H₄³⁺ as a regular tetrahedron: a lower bound from the local energy of a combination of Slater functions

An electron moves around these fixed nuclei, with positions (x, y, z) in bohr:
  1: charge 1 at (1.2, 0, 0.85)
  2: charge 1 at (0, 1.2, −0.85)
  3: charge 1 at (0, −1.2, −0.85)
  4: charge 1 at (−1.2, 0, 0.85)
E is the ground-state energy. In atomic units, without the constant repulsion between the nuclei, H = −∇²/2 + V, where V is the sum over the nuclei of −(charge)/(distance from the nucleus). Write Δ for ∇².
A variational calculation with many Gaussians gives E ≈ −2.0518 (computed). The task is to prove a lower bound without a basis set.

Terms that are alike share a coefficient, and are written as sums:
  Σ is over all the nuclei
  Σ_K is over the pairs (1, 2), (1, 3), (1, 4), (2, 3), (2, 4) and (3, 4), 2.4 apart
  Σ_T is over the triples (1, 2, 3), (1, 2, 4), (1, 3, 4) and (2, 3, 4)
Inside a sum, a, b and d are the electron's distances from the first, second and third nucleus. So |∇a| = 1 and Δa = 2/a, and c = ∇a·∇b is the cosine of the angle between the directions to the two nuclei. Also r² = x² + y² + z².

For a positive function P, which may have cusps but no kink across a surface, the local energy of φ = P is
  W = Hφ/φ = V − ΔP/(2P).
For any state ψ, integration by parts gives ⟨ψ|H − W|ψ⟩ = ∫|∇ψ − ψ∇φ/φ|²/2 ≥ 0, so E ≥ inf W (Barta's inequality). If P is a linear combination of fixed functions, W ≥ a given bound is one linear constraint on the coefficients for each point, so the best bound comes from linear programs, and needs no integrals. Only a few constraints are active. Adding a multiple of f to P changes W at the rate ((V − W)f − Δf/2)/P. The sum of these rates, weighted by the active constraints' Lagrange multipliers, is the rate at which the best bound starts to change, so it gives the coefficient's sign. The exception is an f that outgrows P far away, as a negative coefficient would then make P negative. Limits are for ε → 0⁺. Where W diverges, the constraint is that its leading coefficient is not negative, and the rates are those of that coefficient. The rates use the printed coefficients. Multipliers and optimized values are only computed. The multipliers add up to 1, apart from those where W diverges, and negligible ones are left out. “Proved” means that P > 0 and W ≥ the bound were verified for all configurations by interval arithmetic on boxes, with 1/r as a coordinate far away, and with each pole bounded through its coefficient. Proved bounds are rounded down, and the gaps and their percentages come from the bounds and E as printed.

Far away, W tends to −k²/2 if P falls off as exp(−kr), so the bound can only approach E if k ≤ √(−2E) ≈ 2.03. Start with equal orbitals on all the nuclei, P = Σ(exp(−1.7a)). At a nucleus, W has a pole with coefficient 1.7/P minus the charge. For one nucleus of each kind:
  nucleus 1: P ≈ 1.051, coefficient 0.618
No pole is negative, and E ≥ −3.01 is proved, which leaves a gap of 0.96 to the computed E. W is lowest at (0, 0, 0), 1.5 from nuclei 1, 2, 3 and 4, which is constraint (1).

Each new term comes from a scan of simple ones, with exponents and constants sized from the variational calculation. Every candidate in turn is added, with all the coefficients roughly optimized, and is set aside if that fails or makes them very large. One of the rest is picked by how close its bound comes to the computed E, with a penalty for a long formula. The other candidates shown are sampled afterwards, favouring those that gain, but leaving out any that beat it or nearly tie. Pairs of the candidates shown are tried too, though some may be skipped. A pair is kept only if it looks clearly better than those tried that include the term picked and have no tiny coefficient. The search also tries dropping a term that it added earlier. These tries are reported only when they are adopted.

Round 1. About 30 candidates are tried for a term βf, including these:
  f = Σ(a² exp(−1.7a)), Δf = Σ((6 − 10.2a + 2.89a²) exp(−1.7a)). It outgrows P far away, so β ≥ 0.
  f = Σ(a² exp(−3a)), Δf = Σ((6 − 18a + 9a²) exp(−3a)).
  f = Σ_K(exp(−0.85a − 0.85b)), Δf = Σ_K((−1.7/a − 1.7/b + 1.445(1 + c)) exp(−0.85a − 0.85b)).
  f = Σ_K(exp(−1.5a − 1.5b)), Δf = Σ_K((−3/a − 3/b + 4.5 + 4.5c) exp(−1.5a − 1.5b)).
  f = Σ_K((a − b)² exp(−0.85a − 0.85b)), Δf = Σ_K((4(a − b)/a − 1.7(a − b)²/a − 4(a − b)/b − 1.7(a − b)²/b + 4(1 − c) + 1.445(1 + c)(a − b)²) exp(−0.85a − 0.85b)).
  f = Σ(a³ exp(−1.7a)), Δf = Σ((12a − 13.6a² + 2.89a³) exp(−1.7a)). It outgrows P far away, so β ≥ 0.
With all the coefficients optimized again:
  f | rate at (1) | best β | bound
  Σ(a² exp(−1.7a)) | 2.0 | 0.39 | −2.59
  Σ(a² exp(−3a)) | 0.17 | 2.4 | −2.78
  Σ_K(exp(−0.85a − 0.85b)) | 1.4 | 4.9 | −2.16
  Σ_K(exp(−1.5a − 1.5b)) | 0.18 | 3.6 | −2.64
  Σ_K((a − b)² exp(−0.85a − 0.85b)) | −4 | −0.19 | −2.37
  Σ(a³ exp(−1.7a)) | 2.2 | 0.27 | −2.71
Keep Σ_K(exp(−0.85a − 0.85b)), so that P = Σ(exp(−1.7a)) + β Σ_K(exp(−0.85a − 0.85b)).
With β = 4.9, E ≥ −2.162 is proved, which leaves a gap of 0.11.
At the optimum, the active constraints are:
  (1) (0, 0, 0), 1.5 from nuclei 1, 2, 3 and 4: multiplier 0.79
  (2) (1.5, 0, 1.1), 0.39 from nucleus 1: multiplier 0.21

Round 2. About 30 candidates are tried for a term γf, including these:
  f = Σ_K(exp(−3a − 3b)), Δf = Σ_K((−6/a − 6/b + 18 + 18c) exp(−3a − 3b)).
  f = Σ_K(ab exp(−3a − 3b)), Δf = Σ_K((2a/b + 2b/a − 6a(2 + c) − 6b(2 + c) + 2c + 18ab(1 + c)) exp(−3a − 3b)).
  f = Σ_K((a − b)² exp(−0.85a − 0.85b)).
  f = Σ(exp(−6a)), Δf = Σ((36 − 12/a) exp(−6a)).
  f = Σ(a exp(−6a)), Δf = Σ((2/a − 24 + 36a) exp(−6a)).
  f = exp(−3√(5 + r²)), Δf = (9r²/(5 + r²) + 3r²/((5 + r²)√(5 + r²)) − 9/√(5 + r²)) exp(−3√(5 + r²)).
With all the coefficients optimized again:
  f | rates at (1), (2) | weighted sum | best γ | bound
  Σ_K(exp(−3a − 3b)) | −0.00080, −0.0014 | −0.00093 | −42 | −2.139
  Σ_K(ab exp(−3a − 3b)) | −0.00037, −0.00011 | −0.00032 | −57 | −2.143
  Σ_K((a − b)² exp(−0.85a − 0.85b)) | −0.48, 0.97 | −0.18 | −0.17 | −2.119
  Σ(exp(−6a)) | −0.0031, −0.23 | −0.051 | no gain (meaning under about 1% of what is left to gain)
  Σ(a exp(−6a)) | −0.0034, 0.10 | 0.018 | 0.10 | −2.160
  exp(−3√(5 + r²)) | 0.00065, −0.00019 | 0.00047 | 140 | −2.090
Keep exp(−3√(5 + r²)), so that P = Σ(exp(−1.7a)) + β Σ_K(exp(−0.85a − 0.85b)) + γ exp(−3√(5 + r²)).
With γ = 140 and β = 3.45, E ≥ −2.09 is proved, which leaves a gap of 0.038.
At the optimum, the active constraints are:
  (1) (1.1, 0, −0.8), 1.6 from nuclei 2 and 3: multiplier 0.58
  (2) (1.9, 0, 0.6), 0.74 from nucleus 1: multiplier 0.42

Round 3. About 25 candidates are tried for a term δf, including these:
  f = Σ_K(ab exp(−1.5a − 1.5b)), Δf = Σ_K((2a/b + 2b/a − 6a − 6b + 2c + 4.5ab − 3ac − 3bc + 4.5abc) exp(−1.5a − 1.5b)).
  f = Σ(a² exp(−6a)), Δf = Σ((6 − 36a + 36a²) exp(−6a)).
  f = Σ_K((a + b)² exp(−0.85a − 0.85b)), Δf = Σ_K((4(a + b)/a − 1.7(a + b)²/a + 4(a + b)/b − 1.7(a + b)²/b + 4(1 + c) − 6.8(1 + c)(a + b) + 1.445(1 + c)(a + b)²) exp(−0.85a − 0.85b)). It outgrows P far away, so δ ≥ 0.
  f = Σ(a² exp(−3a)).
  f = Σ_K(b² exp(−1.7a) + a² exp(−1.7b)), Δf = Σ_K((6 − 3.4b²/a + 2.89b² − 6.8bc) exp(−1.7a) + (6 − 3.4a²/b + 2.89a² − 6.8ac) exp(−1.7b)). It outgrows P far away, so δ ≥ 0.
With all the coefficients optimized again:
  f | rates at (1), (2) | weighted sum | best δ | bound
  Σ_K(ab exp(−1.5a − 1.5b)) | 0.026, 0.0082 | 0.019 | 1.0 | −2.073
  Σ(a² exp(−6a)) | −0.0032, 0.0032 | −0.00051 | no gain
  Σ_K((a + b)² exp(−0.85a − 0.85b)) | 0.80, 0.33 | 0.60 | 0.011 | −2.087
  Σ(a² exp(−3a)) | −0.014, 0.11 | 0.038 | 0.096 | −2.088
  Σ_K(b² exp(−1.7a) + a² exp(−1.7b)) | −2.0, 6.5 | 1.6 | 0.0063 | −2.086
Keep Σ_K(ab exp(−1.5a − 1.5b)), so that P = Σ(exp(−1.7a)) + β Σ_K(exp(−0.85a − 0.85b)) + γ exp(−3√(5 + r²)) + δ Σ_K(ab exp(−1.5a − 1.5b)).
With δ = 1, γ = 112 and β = 3.26, E ≥ −2.074 is proved, which leaves a gap of 0.022.
At the optimum, the active constraints are:
  (1) (1.3, 0, −0.9), 1.8 from nuclei 1, 2 and 3: multiplier 0.52
  (2) (1.71, 0, 0.46), 0.64 from nucleus 1: multiplier 0.27
  (3) (0, 0, 0), 1.5 from nuclei 1, 2, 3 and 4: multiplier 0.12
  (4) (0.9, 0, 0.7), 0.34 from nucleus 1: multiplier 0.09

Round 4. So far k = 1.7. Try other values in P = Σ(exp(−ka)) + β Σ_K(exp(−0.5ka − 0.5kb)) + γ exp(−3√(5 + r²)) + δ Σ_K(ab exp(−1.5a − 1.5b)), optimizing the coefficients for each:
  k = 1.4: −2.1868
  k = 1.6: −2.0953
  k = 1.7: −2.0732
  k = 1.9: −2.2240
  k = 2: −2.3389
So k stays at 1.7.

Round 5. About 25 candidates are tried for a term ηf, including these:
  f = Σ_K(b² exp(−1.7a) + a² exp(−1.7b)). It outgrows P far away, so η ≥ 0.
  f = Σ_K(exp(−0.85a − 0.85b)/(a + b)), Δf = Σ_K((−1.7/(a(a + b)) − 1.7/(b(a + b)) + 1.445(1 + c)/(a + b) − 2/(a(a + b)²) − 2/(b(a + b)²) + 3.4(1 + c)/(a + b)² + 4(1 + c)/(a + b)³) exp(−0.85a − 0.85b)).
  f = Σ_K(ab exp(−3a − 3b)).
  f = Σ_T((a + b + d) exp(−0.57a − 0.57b − 0.57d)).
With all the coefficients optimized again:
  f | rates at (1), (2), (3), (4) | weighted sum | best η | bound
  Σ_K(b² exp(−1.7a) + a² exp(−1.7b)) | −1.5, 3.8, −3.0, −3.0 | −0.38 | no gain
  Σ_K(exp(−0.85a − 0.85b)/(a + b)) | −0.017, −0.027, −0.0037, 0.080 | −0.0094 | −0.29 | −2.0716
  Σ_K(ab exp(−3a − 3b)) | −0.00093, −0.00048, −0.00053, 0.000040 | −0.00067 | −5.1 | −2.0709
  Σ_T((a + b + d) exp(−0.57a − 0.57b − 0.57d)) | 0.27, −0.10, 0.013, −0.58 | 0.063 | 0.022 | −2.0724
Keep Σ_K(ab exp(−3a − 3b)), so that P = Σ(exp(−1.7a)) + β Σ_K(exp(−0.85a − 0.85b)) + γ exp(−3√(5 + r²)) + δ Σ_K(ab exp(−1.5a − 1.5b)) + η Σ_K(ab exp(−3a − 3b)).
With η = −5, δ = 0.9, γ = 120 and β = 3.22, E ≥ −2.0713 is proved, which leaves a gap of 0.020.
At the optimum, the active constraints are:
  (1) (1.13, 0.55, 1.19), 0.65 from nucleus 1: multiplier 0.38
  (2) (0, 0.75, −0.53), 0.55 from nucleus 2: multiplier 0.29
  (3) (1.3, 0, −1), 1.8 from nuclei 2 and 3: multiplier 0.23
  (4) (0, 0, 0), 1.5 from nuclei 1, 2, 3 and 4: multiplier 0.1

Round 6. About 25 candidates are tried for a term ζf, including these:
  f = Σ_K((a + b) exp(−0.85a − 0.85b)), Δf = Σ_K((2/a − 1.7(a + b)/a + 2/b − 1.7(a + b)/b − 3.4(1 + c) + 1.445(1 + c)(a + b)) exp(−0.85a − 0.85b)). It outgrows P far away, so ζ ≥ 0.
  f = Σ_K(ab exp(−0.85a − 0.85b)), Δf = Σ_K((2a/b + 2b/a − 1.7a(2 + c) − 1.7b(2 + c) + 2c + 1.445ab(1 + c)) exp(−0.85a − 0.85b)). It outgrows P far away, so ζ ≥ 0.
  f = Σ(a exp(−3a)), Δf = Σ((2/a − 12 + 9a) exp(−3a)).
  f = Σ(exp(−1.7a)/(1 + a)), Δf = Σ((−3.4/(a(1 + a)) + 2.89/(1 + a) − 2/(a(1 + a)²) + 3.4/(1 + a)² + 2/(1 + a)³) exp(−1.7a)).
  f = Σ_K((a − b)² exp(−0.85a − 0.85b)).
  f = Σ(a² exp(−6a)).
  f = Σ(a² exp(−1.7a)). It outgrows P far away, so ζ ≥ 0.
With all the coefficients optimized again:
  f | rates at (1), (2), (3), (4) | weighted sum | best ζ | bound
  Σ_K((a + b) exp(−0.85a − 0.85b)) | −0.049, −0.29, 0.28, −0.036 | −0.042 | no gain
  Σ_K(ab exp(−0.85a − 0.85b)) | −0.22, −0.48, 0.45, 0.011 | −0.12 | no gain
  Σ(a exp(−3a)) | 0.12, 0.068, −0.042, −0.050 | 0.051 | 0.083 | −2.0671
  Σ(exp(−1.7a)/(1 + a)) | −0.0063, −0.035, −0.060, −0.092 | −0.036 | −0.10 | −2.0686
  Σ_K((a − b)² exp(−0.85a − 0.85b)) | 0.45, 0.14, −0.34, −0.60 | 0.073 | 0.040 | −2.0696
  Σ(a² exp(−6a)) | 0.014, 0.018, −0.0021, −0.0045 | 0.0096 | 0.28 | −2.0694
  Σ(a² exp(−1.7a)) | −0.27, −0.36, 0.30, −0.0052 | −0.14 | no gain
Keep Σ(a exp(−3a)), so that P = Σ(exp(−1.7a)) + β Σ_K(exp(−0.85a − 0.85b)) + γ exp(−3√(5 + r²)) + δ Σ_K(ab exp(−1.5a − 1.5b)) + η Σ_K(ab exp(−3a − 3b)) + ζ Σ(a exp(−3a)).
With ζ = 0.09, η = −9, δ = 0.86, γ = 125 and β = 3.49, E ≥ −2.0674 is proved, which leaves a gap of 0.016.

In all, P = Σ(exp(−1.7a)) + 3.49 Σ_K(exp(−0.85a − 0.85b)) + 125 exp(−3√(5 + r²)) + 0.86 Σ_K(ab exp(−1.5a − 1.5b)) − 9 Σ_K(ab exp(−3a − 3b)) + 0.09 Σ(a exp(−3a))
gives E ≥ −2.0674. The gap is 0.76% of the binding energy, −E.